When does the well r/(1 + r)⁶ first bind in the s wave? Pointwise and averaged bounds

Take H = −∇² − g v(r) (ħ = 1, mass ½) in the continuum in three dimensions, with v(r) = r/(1 + r)⁶. Bound states with ℓ = 0 appear at g = g₁, g₂, …. Write the radial function at zero energy as f/r, and bound g₁ by iterating from f₀ = 1 − 1/(1 + r). Compare the start 1 − 1/(1 + r)³, and the case of v multiplied by 1/(1 + r)².

Bounds are rounded outwards (lower ones down, upper ones up), and Temple's parameter ρ is rounded down. Errors and gaps come from the printed numbers.

Let h = Gf be the bounded solution of −h″ = v f with h(0) = 0. G has a positive kernel and eigenvalues 1/gⱼ, so g₁ lies between the extremes of f/Gf for any positive f (Collatz–Wielandt). Put fₙ₊₁ = Gfₙ and y = 1 + r.

v f₀ = 1/y⁵ − 2/y⁶ + 1/y⁷
f₁ = 1/60 − 1/(12y³) + 1/(10y⁴) − 1/(30y⁵)
f₀/f₁ has an interior minimum just above 43.6 at r ≈ 1.00, and has its maximum, from the slopes, 1/(1/60) = 60 at r = 0.
v f₁ = 1/(60y⁵) − 1/(60y⁶) − 1/(12y⁸) + 11/(60y⁹) − 2/(15y¹⁰) + 1/(30y¹¹)
f₂ = 11/30240 − 1/(720y³) + 1/(1200y⁴) + 1/(504y⁶) − 11/(3360y⁷) + 1/(540y⁸) − 1/(2700y⁹)
f₁/f₂ has an interior minimum just above 45.08 at r ≈ 1.00, and has its maximum, from the slopes, (1/60)/(11/30240) = 504/11 ≈ 45.818 at r = 0.
v f₂ = 11/(30240y⁵) − 11/(30240y⁶) − 1/(720y⁸) + 1/(450y⁹) − 1/(1200y¹⁰) + 1/(504y¹¹) − 53/(10080y¹²) + 31/(6048y¹³) − 1/(450y¹⁴) + 1/(2700y¹⁵)
f₃ = 521/64864800 − 11/(362880y³) + 11/(604800y⁴) + 1/(30240y⁶) − 1/(25200y⁷) + 1/(86400y⁸) − 1/(45360y⁹) + 53/(1108800y¹⁰) − 31/(798336y¹¹) + 1/(70200y¹²) − 1/(491400y¹³)
f₂/f₃ has an interior minimum just above 45.229 at r ≈ 1.00, and has its maximum, from the slopes, (11/30240)/(521/64864800) = 23595/521 ≈ 45.288 at r = 0.

G is symmetric, so aᵢ₊ⱼ = ∫₀^∞ v fᵢ fⱼ dr depends only on i + j, and each aₖ/aₖ₊₁ is a Rayleigh quotient above g₁.
a₀ = 1/4 − 3/5 + 1/2 − 1/7 = 1/140 ≈ 0.007142857
a₁ = 1/240 − 1/150 + 1/360 − 1/84 + 1/30 − 19/540 + 1/60 − 1/330 = 131/831600 ≈ 0.0001575277, a₀/a₁ = 5940/131 ≈ 45.34351
a₂ = 1129/324324000 ≈ 3.481087×10⁻⁶, a₁/a₂ = 51090/1129 ≈ 45.25244
a₃ ≈ 7.693874×10⁻⁸, a₂/a₃ ≈ 45.24492
a₄ ≈ 1.700519×10⁻⁹, a₃/a₄ ≈ 45.24427

Temple's inequality needs a number ρ ≤ g₂. Here Tr G = ∫ r v dr = 1/30 ≈ 0.033333, so g₁ ≤ a₁/a₂ ≤ 45.26 gives g₂ ≥ 1/(1/30 − 1/45.26) ≥ 88.9. With ρ = 88.9, g₁ ≥ (ρaₖ₊₁ − aₖ)/(ρaₖ₊₂ − aₖ₊₁) if the numerator is positive, and k = 0 gives about 0.006861352/0.0001519410. The row for fₙ gives the extremes of fₙ₋₁/fₙ, and then Temple's lower and Rayleigh's upper bound from the unrounded moments up to a₂ₙ, each pair with its relative gap.

iterate | least ratio | greatest | gap/g₁ | Temple | Rayleigh | gap/g₁
f₁ | 43.6 | 60.0 | 36% | 45.158 | 45.2525 | 0.21%
f₂ | 45.08 | 45.82 | 1.6% | 45.24359 | 45.244268 | 0.0015%
f₃ | 45.229 | 45.288 | 0.13% | 45.2442005 | 45.24420573 | 0.000012%

A validated node count gives 45.24420524 < g₁ < 45.24420525, and g₂ ≈ 215.8. Measured from the middle of that interval, the last step divided the least ratio's error by 11 and Rayleigh's by 130. Knowing g₂ ≥ 215 would raise Temple's bound at f₂ to 45.24409, and cut its error from 0.0014% to 0.00025%.

Starting instead from f₀ = 1 − 1/(1 + r)³:
v f₀ = 1/y⁵ − 1/y⁶ − 1/y⁸ + 1/y⁹
f₁ = 23/840 − 1/(12y³) + 1/(20y⁴) + 1/(42y⁶) − 1/(56y⁷)
f₀/f₁ has its minimum 1/(23/840) = 840/23 ≈ 36.522 at r = ∞, and has its maximum, from the slopes, 3/(9/280) = 280/3 ≈ 93.333 at r = 0. Indeed f₀ − (840/23)f₁ = z³(1 − z)(47 + 5z + 5z² − 15z³)/23 ≥ 0, with z = 1/y.
v f₁ = 23/(840y⁵) − 23/(840y⁶) − 1/(12y⁸) + 2/(15y⁹) − 1/(20y¹⁰) + 1/(42y¹¹) − 1/(24y¹²) + 1/(56y¹³)
f₂ = 529/831600 − 23/(10080y³) + 23/(16800y⁴) + 1/(504y⁶) − 1/(420y⁷) + 1/(1440y⁸) − 1/(3780y⁹) + 1/(2640y¹⁰) − 1/(7392y¹¹)
f₁/f₂ has its minimum (23/840)/(529/831600) = 990/23 ≈ 43.043 at r = ∞, and has its maximum, from the slopes, (9/280)/(13/19800) = 4455/91 ≈ 48.956 at r = 0.
a₀ = 1/4 − 1/5 − 2/7 + 1/4 + 1/10 − 1/11 = 9/385 ≈ 0.02337662
a₁ = 50513/100900800 ≈ 0.0005006204, a₀/a₁ = 2358720/50513 ≈ 46.69531
a₂ ≈ 0.000010998402, a₁/a₂ = 244735485/5376727 ≈ 45.51756
So a₁/a₂ gives g₁ ≤ 45.52, an error of 0.61% instead of 0.018%, and f₁/f₂ lies between 43.0 and 49.0, a gap of 13% instead of 1.6%.

For v multiplied by 1/(1 + r)², from f₀ = 1 − 1/(1 + r):
v f₀ = 1/y⁷ − 2/y⁸ + 1/y⁹
f₁ = 1/280 − 1/(30y⁵) + 1/(21y⁶) − 1/(56y⁷)
f₀/f₁ has an interior minimum just above 142.4 at r ≈ 0.37, and has its maximum 1/(1/280) = 280 at r = ∞.
v f₁ = 1/(280y⁷) − 1/(280y⁸) − 1/(30y¹²) + 17/(210y¹³) − 11/(168y¹⁴) + 1/(56y¹⁵)
f₂ = 127/5605600 − 1/(8400y⁵) + 1/(11760y⁶) + 1/(3300y¹⁰) − 17/(27720y¹¹) + 11/(26208y¹²) − 1/(10192y¹³)
f₁/f₂ has an interior minimum just above 149.9 at r ≈ 0.20, and has its maximum (1/280)/(127/5605600) = 20020/127 ≈ 157.64 at r = ∞.
a₀ = 1/6 − 3/7 + 3/8 − 1/9 = 1/504 ≈ 0.001984127
a₁ = 1/1680 − 1/980 + 1/2240 − 1/330 + 1/105 − 41/3640 + 1/168 − 1/840 = 29/2242240 ≈ 0.00001293350, a₀/a₁ = 40040/261 ≈ 153.4100
a₂ = 5167/60836455680 ≈ 8.493263×10⁻⁸, a₁/a₂ = 786828/5167 ≈ 152.2795
a₃ ≈ 5.582935×10⁻¹⁰, a₂/a₃ ≈ 152.1290
a₄ ≈ 3.670461×10⁻¹², a₃/a₄ ≈ 152.1045
Tr G = 1/105 ≈ 0.0095238 and g₁ ≤ a₁/a₂ ≤ 152.3 allow ρ = 338. Temple's quotient at f₂ is about (1.037706×10⁻⁷)/(6.823222×10⁻¹⁰), so the moments give 152.084 ≤ g₁ ≤ 152.1045, while f₁/f₂ lies between 149.9 and 157.7. These gaps are 0.013% and 5.1% of the node count's g₁ ≈ 152.1.